Ground state of 11 particles with the logarithmic repulsion −ln r on an oblate spheroid

11 identical classical particles lie on the spheroid ρ² + (z/0.25)² = 1 (ρ is the distance from the z axis). Each of the 55 pairs adds v = −ln r, with r the straight-line distance. Enclose the lowest energy E₀ over all configurations.

Bounds are rounded outwards (lower ones down, upper ones up). Gaps come from the printed bounds.

The tangent in r² at r = 1.48 gives v ≥ 0.10795 − 0.22827r² (rounded outwards). All points lie in a ball of squared radius 1, so Σ_pairs r² ≤ 121, and E₀ ≥ −21.69. A regular 11-gon at ρ = 1 has the distances 0.563, 1.081, 1.511, 1.819, 1.98. Unrounded, they give v = 0.5736, −0.07815, −0.4131, −0.5984, −0.6829, so E₀ ≤ −13.1884.

The best of 600 numerical descents (point group D11h), with its particles grouped by place on the meridian, and with distances and energies from the unrounded positions:
particles | ρ | z | azimuths φ (°) | nearest r | Σv within
11 | 1 | 0 | 0 33 65 98 131 164 196 229 262 295 327 | 0.563 | −13.1884
The total, verified and rounded up, gives E₀ ≤ −13.1884.

Let K(x, x′) = Σ_m K_m(s, s′) cos m(φ − φ′), s being the place on the meridian. If each K_m is a positive semidefinite form in a few functions of s, then Σ_ij K, with i = j included, is a sum of squares. Subtracting it and sharing the one-body terms among the pairs gives E₀ ≥ 55 min [v − 2K(x, x′) + W(x) + W(x′)] with W = −K(x, x)/10. With functions adapted to the trial configuration above, a semidefinite program picks K at sampled positions, and the minimum is then bounded rigorously on small cells that cover all positions. Its dual, the relaxed optimum, is a pair distribution that no configuration need have. The table gives its (uncertified) particle count and mean z. Gaps are relative to 11a|v′(a)| = 11.0, with a = 0.563 the median nearest distance.
functions for m = 0, 1, … | relaxed optimum | lower bound | gap | seconds
2 1 1 1 | 11 at ≈0 | −15.06 | 17% | 4.8
4 2 1 1 1 | 11 at ≈0 | −14.117 | 8.4% | 4.4
6 3 3 2 1 1 1 1 | 11 at ≈0 | −13.2603 | 0.65% | 5.1
8 5 5 4 3 3 2 1 1 1 | 11 at ≈0 | −13.1906 | 0.020% | 4.6

A harmonic costs nothing on a thin ring where its own sum vanishes. On the trial's largest row, the unrounded angles give Σ_ij cos m(φ − φ′) = 0 for m = 1 to 9. Most of the best kernel's gap of 0.0022 is lost in passing from sampled positions to whole cells.

In all, −13.1906 ≤ E₀ ≤ −13.1884, a gap of 0.020% against the tangent's 77%.